TM gap above band 1 of a centred rectangular photonic crystal of round rods, with plane group cm

Light in the plane of an infinite crystal obeys −∇²E = (2πν)² εE, for the field perpendicular to the plane, where ν is 1 over the vacuum wavelength. The cell is spanned by perpendicular vectors of lengths 1 and 1.25, with the extra translation (1/2, 1/2). With centres in fractional coordinates, ε = 6 in a disc of radius 0.15 centred at (0, 1/4); ε = 6 in a disc of radius 0.07 centred at (0, 0.6); and ε = 1 elsewhere. Bound max ν₁(k) and min ν₂(k) over the Brillouin zone.

Bounds, including that on |k|, are rounded outwards (lower ones down, upper ones up). So are the percentages that bound gap/midgap, which come from the printed bounds on ν.

Wave vectors are listed in the reciprocal basis, so exp(2πi G·r) is periodic for integers G = (h, j) with h + j even, and |G|² = h² + 0.64j². The discs fill f = 2×π×0.15²/1.25 ≈ 0.1131 and 2×π×0.07²/1.25 ≈ 0.02463 of the cell. So ε has mean 1.689 and Fourier coefficients 5 × Σ f F S, where F = 2J₁(x)/x at x = 2π|G| × radius, and S is the mean of exp(−2πi G·r) over the centres. These are the first few, with each entry calculated from unrounded values:

G | G² | x | F | S | coefficient
(1, 1) | 1.64 | 1.21, 0.56 | 0.829, 0.961 | −i, −0.809 + 0.588i | −0.096 − 0.399i
(0, 2) | 2.56 | 1.51, 0.70 | 0.741, 0.939 | −1, 0.309 − 0.951i | −0.384 − 0.110i
(2, 0) | 4 | 1.88, 0.88 | 0.617, 0.906 | 1, 1 | 0.461
(2, 2) | 6.56 | 2.41, 1.13 | 0.428, 0.850 | −1, 0.309 − 0.951i | −0.210 − 0.100i
(1, 3) | 6.76 | 2.45, 1.14 | 0.415, 0.845 | i, 0.309 + 0.951i | 0.032 + 0.334i
(3, 1) | 9.64 | 2.93, 1.37 | 0.250, 0.784 | −i, −0.809 + 0.588i | −0.078 − 0.085i
(0, 4) | 10.24 | 3.02, 1.41 | 0.221, 0.772 | 1, −0.809 − 0.588i | 0.048 − 0.056i

Write [g] for a function's matrix in the kept plane waves. Ritz's method, with [ε], gives upper bounds. By Cauchy–Schwarz, multiplication by a positive g is at least the operator that is [1/g]⁻¹ on those waves and 0 on the rest. Apply that to g = c − ε, with a constant c > 6. The omitted waves then decouple and see ε = c. So replacing [ε] by c − [1/g]⁻¹ gives lower bounds, so long as each omitted wave has |k + G|² ≥ cν².

For example, at k = (1/2, 1/2) keep the two waves with |k + G|² = 0.41, the next having 1.69. The better standing wave puts 0.1377 + 0.0821 of its square in the discs, so its Ritz value is ν² ≈ 0.41/(0.2198×6 + 0.7802×1), and ν₁ ≤ 0.442. For ν = 0.385, c ≈ 11.40, and the replacement's larger eigenvalue is c − 1/(0.2198×0.18519 + 0.7802×0.096154) ≈ 2.759, at most |k|²/ν² ≈ 2.766. So ν₁ ≥ 0.385 there.

Symmetry and time reversal leave 1/4 of the zone, a quadrilateral with corners Γ = (0, 0), (0, 1), (41/50, 0) and (9/50, 1). There |k| ≤ 0.820, so c = (least omitted |G| − 0.820)²/0.8², rounded down, serves up to ν = 0.8. Where a coarse search puts the edges:

waves | next G² | c | ν₁ at (0, 1) | ν₂ at (1/2, 1/2) | time
17 | 9.64 | 8.15 | [0.457, 0.490] | [0.499, 0.557] | 7 ms
41 | 23.04 | 24.7 | [0.4827, 0.4872] | [0.5466, 0.5530] | 11 ms
131 | 66.56 | 84.1 | [0.48621, 0.48684] | [0.55140, 0.55214] | 77 ms
349 | 179.84 | 247 | [0.48666, 0.48679] | [0.55192, 0.55209] | 0.9 s

With 349 waves, the symmetry points and corners have:

k | vacuum ν² | ν₁ | ν₂
Γ | 0, 41/25 (×4) | [0.000, 0.001] | [0.745, 0.746]
(1/2, 1/2) | 0.41 (×2) | [0.417, 0.418] | [0.551, 0.553]
(0, 1) | 16/25 (×2) | [0.486, 0.487] | [0.656, 0.657]
(41/50, 0) | 0.67 (×3) | [0.482, 0.483] | [0.652, 0.653]

The quadratic form is convex in k. So on a triangle, the top Ritz value in the centre's lowest state is greatest at a corner, and bounds ν₁ from above. Five triangles give ν₁ ≤ 0.5693:

corners | its ν there
Γ, (0, 1), (9/50, 1) | 0.1803, 0.5568, 0.5693
Γ, (41/100, 0), (1/2, 1/2) | 0.0532, 0.3082, 0.4776
Γ, (1/2, 1/2), (9/100, 1/2) | 0.0528, 0.4777, 0.3083
(9/100, 1/2), (1/2, 1/2), (9/50, 1) | 0.3467, 0.4396, 0.5426
(41/100, 0), (41/50, 0), (1/2, 1/2) | 0.3457, 0.5408, 0.4403

For ν₂, take the lower-bound form, replace it by its tangent in k at the centre, and add a large penalty, of rank one, on its own lowest state there. The least eigenvalue is then at most ν₂², and concave in k, so it's least at a corner. Five triangles give ν₂ ≥ 0.4726:

corners | its ν there
Γ, (0, 1), (9/50, 1) | 0.6292, 0.5852, 0.5742
Γ, (41/100, 0), (1/4, 1/4) | 0.7306, 0.6528, 0.6717
Γ, (1/2, 1/2), (9/50, 1) | 0.6713, 0.4726, 0.5305
(1/4, 1/4), (41/100, 0), (1/2, 1/2) | 0.6700, 0.6529, 0.4855
(41/100, 0), (41/50, 0), (1/2, 1/2) | 0.6342, 0.5963, 0.4867

Now bisect the worst cell repeatedly, each half keeping its parent's bound if that is better.

triangles | max ν₁ ≤ | min ν₂ ≥ | gap/midgap ≥ | time
2 + 2 | 0.5942 | 0.4502 | not proved | 0.5 s
5 + 5 | 0.5693 | 0.4726 | not proved | 1.5 s
20 + 20 | 0.5007 | 0.5346 | 6.5% | 6.4 s
80 + 80 | 0.4869 | 0.5519 | 12.5% | 27 s
240 + 240 | 0.4868 | 0.5519 | 12.5% | 92 s

So 0.4868 < ν < 0.5519 has no TM mode. Conversely ν₁ ≥ 0.48666 at (0, 1) and ν₂ ≤ 0.55209 at (1/2, 1/2), which encloses both edges and limits the ratio to 12.6%. Before rounding, the cutoff's uncertainty in those two levels makes up nearly all of the enclosures' combined width. Those two Ritz states hold 83% and 36% of their electric energy where ε = 6.

TE modes fill this gap: band 1 runs from 0 at Γ to above 0.695 at (41/50, 0).

With 143 waves and other sizes:

radius | max ν₁ | min ν₂
0.135, 0.055 | [0.511, 0.513] | [0.580, 0.582]
0.145, 0.065 | [0.494, 0.496] | [0.561, 0.563]
0.155, 0.075 | [0.478, 0.480] | [0.540, 0.543]
0.165, 0.085 | [0.464, 0.466] | [0.520, 0.522]

Raising ε anywhere lowers every frequency, so 0.513 < ν < 0.52 stays free of TM modes even if each radius errs independently by up to 0.015.